Three-index conditions on a few orbitals: nitrosyl cyanide (NCNO) with C–N1 at 2.2 Å, (8e, 8o)

The model geometry is planar Cs, with these bond lengths in Å: N1–O 1.20; C–N1 1.31; C–N2 1.16. Angles: O–N1–C 130°, N2–C–N1 162°. Dihedral: O–N1–C–N2 180°. From there C–N1 is set to 2.2 Å, the pieces moving rigidly. H is the Coulomb Hamiltonian of 8 electrons in the 8 natural orbitals of a ¹A′ CASSCF/cc-pVDZ solution, with 10 inner orbitals (10 a′) kept full. This finite model is defined by its integrals in double precision, and its lower bounds say nothing about the continuum.

Orbitals (Cs labels; main atomic weights):
1 (a′): in-plane π(C–N2); N2 2p 53%, C 2p 46%
2 (a″): π(C–N2); N2 2p 52%, C 2p 47%
3 (a″): π(N1–O); O 2p 58%, N1 2p 41%
4 (a′): σ(C–N1); N1 2p 35%, C 2p 29%, C 2s 27%
5 (a′): σ*(C–N1); N1 2p 47%, C 2s 20%, C 2p 18%
6 (a″): π*(N1–O); N1 2p 57%, O 2p 41%
7 (a″): π*(C–N2); C 2p 53%, N2 2p 46%
8 (a′): in-plane π*(C–N2); C 2p 53%, N2 2p 46%

The determinant Φ with occupations |22220000⟩ lies at −221.3853 hartree. E is H's lowest singlet eigenvalue, in millihartree (mEh) from there, and −E will be called the correlation energy. On which orbitals must T1 and T2′ be imposed to mend the DQG lower bound?

Energy bounds are rounded outwards (lower ones down, upper ones up). The gaps and percentages that follow come from the printed numbers.

⟨H⟩ is linear in the one- and two-electron density matrices (the moments), so its minimum under conditions that every state obeys is a lower bound, here certified in interval arithmetic. The minimizing moments are called the optimum. With annihilators a, occupations n = a†a and their total N, ⟨B†B⟩ ≥ 0 for any linear combination B of monomials aa (D), a†a† (Q) or a†a (G). For aaa (T1) or a†aa (T2), the three-electron terms cancel in ⟨B†B + BB†⟩ ≥ 0. T2′ is ⟨B†B + CC†⟩ ≥ 0, where C is of type a†aa and B adds single annihilators to it. The moments are spin-invariant, and obey the sum rules ⟨X(N − 8)⟩ = ⟨XS_z⟩ = 0 for X = 1 or a†a.

Full CI (900 ¹A′ functions) gives a state Ψ with the leading weights |22220000⟩ 0.753, |22202000⟩ 0.108, |22020200⟩ 0.046, |11220011⟩ 0.018, |02220002⟩ 0.015, |20220020⟩ 0.015 and occupations 1.925, 1.923, 1.881, 1.730, 0.270, 0.120, 0.076, 0.075. Ψ proves E ≤ −216.252 and is numerically exact, so a lower bound's gap to that is its own slack. DQG gives E ≥ −236.22 in 0.2 s, a gap of 19.968 mEh, or 9.2% of the correlation energy.

Restricted to k orbitals, T1 and T2′ are matrices with one row for each operator, or k(2k² − k + 1) spin-adapted rows. The DQG optimum, with (uncertified) occupations 1.893, 1.890, 1.876, 1.727, 0.296, 0.141, 0.088, 0.088, violates them by over 10⁻⁵ on 7 of the 28 pairs, 44 of the 56 triples and 68 of the 70 quadruples of orbitals. An eigenvalue is the least value of a condition's mean square over B with coefficients of norm 1. Each line below adds the conditions on one of the most violated sets to DQG, or on all sets of a size at once, as separate matrices.
orbitals | rows | lowest eigenvalue | E ≥ | DQG gap closed
{1,8} | 14 | −0.0062 | −236.04 | 0.9%
{4,5} | 14 | −0.0059 | −236.04 | 0.9%
{3,5,6} | 48 | −0.017 | −234.57 | 8.3%
{3,4,6} | 48 | −0.016 | −234.75 | 7.4%
{1,5,8} | 48 | −0.014 | −235.65 | 2.9%
{3,4,5,6} | 116 | −0.025 | −233.06 | 16%
{1,4,5,8} | 116 | −0.024 | −232.19 | 20%
{2,4,5,7} | 116 | −0.023 | −232.89 | 17%
{2,3,5,6} | 116 | −0.021 | −234.01 | 11%
all pairs | 392 | – | −235.82 | 2.0%
all triples | 2688 | – | −232.60 | 18%
all quadruples | 8120 | – | −224.64 | 58%

Now grow the best of those quadruples, 1 [in-plane π(C–N2)], 4 [σ(C–N1)], 5 [σ*(C–N1)] and 8 [in-plane π*(C–N2)], by adding each time the orbital that exposes the lowest eigenvalue. The DQG optimum violates T1 on the set. For B = a₈↑a₄↑a₁↑ (braces are anticommutators), {B†, B} = n₁↑n₄↑n₈↑ + (1−n₁↑)(1−n₄↑)(1−n₈↑) = 1 − n₁↑ − n₄↑ − n₈↑ + n₁↑n₄↑ + n₁↑n₈↑ + n₄↑n₈↑ has the mean 0.001 in Ψ, but −0.008 in that optimum.
The DQG optimum violates T2′ on the set. For B = a†₅↓a₈↑a₁↑, {B†, B} = n₁↑(1−n₅↓)n₈↑ + (1−n₁↑)n₅↓(1−n₈↑) = n₅↓ − n₁↑n₅↓ + n₁↑n₈↑ − n₅↓n₈↑ has the mean 0.002 in Ψ, but −0.011 in that optimum. With 116 rows on {1,4,5,8} (0.2 s), E ≥ −232.19: 20% of the DQG gap is closed.

Adding orbital 2, 3, 6 or 7 would expose an eigenvalue of −0.0076, −0.0098, −0.0072 or −0.013, so 7 [π*(C–N2)] is next. The previous optimum violates T1 on the enlarged set. For B = a₇↑a₅↑a₄↓, {B†, B} = n₄↓n₅↑n₇↑ + (1−n₄↓)(1−n₅↑)(1−n₇↑) = 1 − n₄↓ − n₅↑ − n₇↑ + n₄↓n₅↑ + n₄↓n₇↑ + n₅↑n₇↑ has the mean 0.003 in Ψ, but −0.005 in that optimum.
The previous optimum violates T2′ on the enlarged set. Take B₁ = a†₇↓a₈↑a₁↓ and B₂ = a†₇↑a₈↑a₁↑.
rounded mean of | Ψ | optimum
{B₁†, B₁} = n₁↓(1−n₇↓)n₈↑ + (1−n₁↓)n₇↓(1−n₈↑) = n₇↓ − n₁↓n₇↓ + n₁↓n₈↑ − n₇↓n₈↑ | 0.0085 | 0.0033
{B₂†, B₂} = n₁↑(1−n₇↑)n₈↑ + (1−n₁↑)n₇↑(1−n₈↑) | 0.0059 | 0.0023
{B₁†, B₂} = −[n₈↑ + (1−n₈↑)]a†₁↓a†₇↑a₇↓a₁↑ = −a†₁↓a†₇↑a₇↓a₁↑ | −0.0035 | −0.0057
In the last column the cross term's size exceeds the Cauchy–Schwarz limit √(0.0033×0.0023) = 0.0028. For B = B₁ + B₂, ⟨B†B + BB†⟩ = 0.0033 + 0.0023 − 2×0.0057 = −0.0058, against 0.0074 in Ψ. With 230 rows on {1,4,5,7,8} (0.3 s), E ≥ −230.80: 27% of the DQG gap is closed.

Adding orbital 2, 3 or 6 would expose an eigenvalue of −0.021, −0.015 or −0.010, so 2 [π(C–N2)] is next. The previous optimum violates T1 on the enlarged set. For B = a₇↑a₄↑a₂↑, {B†, B} = n₂↑n₄↑n₇↑ + (1−n₂↑)(1−n₄↑)(1−n₇↑) = 1 − n₂↑ − n₄↑ − n₇↑ + n₂↑n₄↑ + n₂↑n₇↑ + n₄↑n₇↑ has the mean 0.002 in Ψ, but −0.008 in that optimum.
The previous optimum violates T2′ on the enlarged set. For B = a†₅↓a₇↑a₂↑, {B†, B} = n₂↑(1−n₅↓)n₇↑ + (1−n₂↑)n₅↓(1−n₇↑) = n₅↓ − n₂↑n₅↓ + n₂↑n₇↑ − n₅↓n₇↑ has the mean 0.002 in Ψ, but −0.009 in that optimum. With 402 rows on {1,2,4,5,7,8} (0.6 s), E ≥ −224.19: 60% of the DQG gap is closed.

Adding orbital 3 or 6 would expose an eigenvalue of −0.019 or −0.022, so 6 [π*(N1–O)] is next. With 644 rows on {1,2,4,5,6,7,8} (1.5 s), E ≥ −221.35: 74% of the DQG gap is closed.

Orbital 3 [π(N1–O)] comes last. With 968 rows on {1,2,3,4,5,6,7,8} (3.8 s), E ≥ −217.652: 93% of the DQG gap is closed, and 1.400 mEh (0.65% of the correlation energy) is left.

Leaving one orbital out loses part of the full gain, from DQG to T1 and T2′ on all orbitals:
orbital | occupation in Ψ | E ≥ | share of the full gain lost
1 [in-plane π(C–N2)] | 1.925 | −225.42 | 42%
2 [π(C–N2)] | 1.923 | −226.92 | 50%
3 [π(N1–O)] | 1.881 | −221.35 | 20%
4 [σ(C–N1)] | 1.730 | −228.93 | 61%
5 [σ*(C–N1)] | 0.270 | −228.84 | 60%
6 [π*(N1–O)] | 0.120 | −222.81 | 28%
7 [π*(C–N2)] | 0.076 | −226.83 | 49%
8 [in-plane π*(C–N2)] | 0.075 | −225.55 | 43%

So 6 of the 8 orbitals, with 42% of the rows, bring 65% of what all 8 gain.